Casimir inequalities for the spin-1 Heisenberg ladder with second-neighbour leg bonds

Each cell n ∈ ℤ has spins aₙ and bₙ of length 1 (ħ = 1), and

H = Σₙ [aₙ·aₙ₊₁ + bₙ·bₙ₊₁ + aₙ·bₙ + aₙ·aₙ₊₂ + bₙ·bₙ₊₂].

Bound the ground-state energy per cell, e, in exact rationals by adding angular momenta.

Bounds are rounded outwards (lower ones down, upper ones up), but a fraction's decimal after ≈ is rounded to the nearest. The gap and percentages come from the printed bounds.

Averaged over n, let x = ⟨aₙ·aₙ₊₁ + bₙ·bₙ₊₁⟩/2, y = ⟨aₙ·bₙ⟩ and z = ⟨aₙ·aₙ₊₂ + bₙ·bₙ₊₂⟩/2, so that e = 2x + y + 2z. A block here is two groups of spins, with one coupling inside each and one between them. The pairs in a group of total length A add up to [A(A + 1) − Σs(s + 1)]/2, and groups of lengths A ≥ B have a scalar product in [−B(A + 1), AB]. A block's lowest level, averaged over its images under the lattice's symmetries, is a linear inequality on the means, and a linear program combines these.

Single bonds give x ≥ −2, y ≥ −2 and z ≥ −2, so e ≥ −4 − 2 − 4 = −10.

Blocks of three spins:
- With a₁ + a₃ of length 0, 1 or 2, a₂·(a₁ + a₃) + 2 a₁·a₃ is at least 0 − 4 = −4, −2 − 2 = −4 or −3 + 2 = −1, so x + z ≥ −2 (the last optimum had −4).
Then e = 2(x + z) + y ≥ −4 − 2 = −6. An optimal point is x = −1, y = −2, z = −1.

Blocks of up to four spins:
- With a₂ + a₃ of length 0, 1 or 2, 2 (a₁ + a₄)·(a₂ + a₃) + 3 a₂·a₃ is at least 0 − 6 = −6, −6 − 3 = −9 or −12 + 3 = −9, so 7x + 4z ≥ −9 (was −11).
- a₁·(b₁ + a₃) ≥ −1×(2 + 1), so y + z ≥ −3.
Then e = (2/7)(7x + 4z) + (1/7)y + (6/7)(y + z) ≥ −18/7 − 2/7 − 18/7 = −38/7 ≈ −5.4286. An optimal point is x = −5/7, y = −2, z = −1. Such blocks of five or six gain nothing in x, y and z alone.

Bring in the uncoupled p = ⟨aₙ·bₙ₊₁ + bₙ·aₙ₊₁⟩/2, which must cancel in the end:
- With a₁ + b₂ + a₃ of length 0, 1, 2 or 3, 2 a₂·(a₁ + b₂ + a₃) + a₁·b₂ + a₁·a₃ + b₂·a₃ is at least 0 − 3 = −3, −4 − 2 = −6, −6 + 0 = −6 or −8 + 3 = −5, so 4x + 2y + z + 2p ≥ −6.
- a₃·(a₁ + b₃ + a₅) ≥ −1×(3 + 1), so y + 2z ≥ −4.
- With a₁ + a₃ of length 0, 1 or 2, −b₂·(a₁ + a₃) + a₁·a₃ is at least 0 − 2 = −2, −1 − 1 = −2 or −2 + 1 = −1, so z − 2p ≥ −2.
Then e = (4/15)(4x + 2y + z + 2p) + (2/15)(7x + 4z) + (7/15)(y + 2z) + (4/15)(z − 2p) ≥ −8/5 − 6/5 − 28/15 − 8/15 = −26/5 = −5.2. An optimal point is x = −3/5, y = −8/5, z = −6/5, p = 2/5.

Bring in the uncoupled q = ⟨aₙ·bₙ₊₂ + bₙ·aₙ₊₂⟩/2, r = ⟨aₙ·aₙ₊₃ + bₙ·bₙ₊₃⟩/2 and t = ⟨aₙ·aₙ₊₄ + bₙ·bₙ₊₄⟩/2, which must cancel in the end:
- With a₁ + a₂ + b₃ + a₄ + a₅ of length 0, 1, 2, 3, 4 or 5, 4 a₃·(a₁ + a₂ + b₃ + a₄ + a₅) + a₁·a₂ + a₁·b₃ + a₁·a₄ + a₁·a₅ + a₂·b₃ + a₂·a₄ + a₂·a₅ + b₃·a₄ + b₃·a₅ + a₄·a₅ is at least −5, −12, −14, −15, −15 or −14, so 10x + 4y + 9z + 2p + 2q + 2r + t ≥ −15.
- With a₂ + b₂ + b₃ + a₄ of length 0, 1, 2, 3 or 4, −2 a₁·(a₂ + b₂ + b₃ + a₄) + a₂·b₂ + a₂·b₃ + a₂·a₄ + b₂·b₃ + b₂·a₄ + b₃·a₄ is at least −4, −5, −5, −4 or −2, so −x + y + z − q − 2r ≥ −5.
- With a₁ + a₂ + a₄ + a₅ of length 0, 1, 2, 3 or 4, −3 b₃·(a₁ + a₂ + a₄ + a₅) + a₁·a₂ + a₁·a₄ + a₁·a₅ + a₂·a₄ + a₂·a₅ + a₄·a₅ is at least −4, −6, −7, −7 or −6, so 2x + z − 6p − 6q + 2r + t ≥ −7.
- With a₁ + a₂ of length 0, 1 or 2, −2 a₅·(a₁ + a₂) + a₁·a₂ is at least 0 − 2 = −2, −2 − 1 = −3 or −4 + 1 = −3, so x − 2r − 2t ≥ −3.
- (a₁ + b₁ + a₃ + b₃)² ≥ 0 puts its six pairs' sum at or above (0 − 4×2)/2, so y + z + q ≥ −2.
Then e = (3/16)(10x + 4y + 9z + 2p + 2q + 2r + t) + (1/8)(−x + y + z − q − 2r) + (1/16)(2x + z − 6p − 6q + 2r + t) + (1/8)(x − 2r − 2t) + (1/8)(y + z + q) ≥ −45/16 − 5/8 − 7/16 − 3/8 − 1/4 = −9/2 = −4.5. An optimal point is x = −3/8, y = −2, z = −7/8, p = 3/8, q = 7/8, r = 13/16, t = 1/2.

All two-group blocks of up to six among nine consecutive spins (ordered a₁, b₁, a₂, …), with 9 unknowns, give e ≥ −220/49 ≈ −4.4898 from 8 inequalities, a separate certificate that is not printed. The uncoupled p, q, r and t were picked with hindsight, by trying subsets of the means in this program's certificate.

From above, take products of blocks in which two groups at full length are coupled to their least total spin. The projection theorem gives the moments, and a bond between blocks has their product. Periods of 1, 2, 3 and 4 cells were searched.
- Single spins, repeated every four cells: point a₁, a₂, b₃, b₄ up and b₁, b₂, a₃, a₄ down. Then x = (4×1 − 4×1)/8 = 0, y = −1 and z = −1, so e ≤ −3.
- Pairs: nothing lower was found.
- Up to four spins, repeated every four cells: couple a₁ + b₂ + a₄ (spin 3) with a₂ to total spin 2, pointing up, so that, for example, ⟨a₁·a₂⟩ = −4/3, ⟨aᶻ₁⟩ = 8/9 and ⟨aᶻ₂⟩ = −2/3; likewise b₁ + a₃ + b₄ with b₃, pointing down. Then x = (−2×4/3 + 2×16/27 − 2×64/81 + 2×64/81)/8 = −5/27, y = (−2×64/81 − 2×4/3)/4 = −86/81 and z = (−4×64/81 − 2×4/3 − 2×16/27)/8 = −71/81, so e ≤ −86/27 ≈ −3.1852.

Numerically, locally translation-invariant density matrices on 7 spins certify e ≥ −4.665 (0.6 s for the best cluster tried), and a matrix-product state of bond dimension 32 certifies e ≤ −3.907 (2 s). The gap between the rational bounds −220/49 (from all two-group blocks) and −86/27 is 1.30, about 33% of |e| ≈ 3.907.

The matrix-product state has x = −0.242, y = −1.351, z = −1.036, p = 0.180, q = 0.803, r = 0.306 and t = 0.515 (uncertified). Its excess over −9/2, which includes its own error, is the sum of each inequality's slack times its multiplier:

inequality | slack | multiplier | product
10x + 4y + 9z + 2p + 2q + 2r + t ≥ −15 | 0.945 | 3/16 | 0.177
−x + y + z − q − 2r ≥ −5 | 1.440 | 1/8 | 0.180
2x + z − 6p − 6q + 2r + t ≥ −7 | 0.709 | 1/16 | 0.044
x − 2r − 2t ≥ −3 | 1.116 | 1/8 | 0.140
y + z + q ≥ −2 | 0.416 | 1/8 | 0.052

These products, from the rounded means, add up to 0.593.

With coupling J on the z bonds, e = 2x + y + 2Jz. Keep to coupled pairs. Other blocks then matter too:
- a₁·(b₁ + a₂) ≥ −1×(2 + 1), so x + y ≥ −3.
- a₂·(a₁ + b₂ + a₃) ≥ −1×(3 + 1), so 2x + y ≥ −4.
- a₃·(a₁ + a₅) ≥ −1×(2 + 1), so z ≥ −3/2.

J | optimal x, y, z | e ≥
0 to 4/7 | −1, −2, −1/2 | −4 − J
4/7 to 11/7 | −5/7, −2, −1 | −24/7 − 2J
11/7 to 4 | −3/7, −1, −3/2 | −13/7 − 3J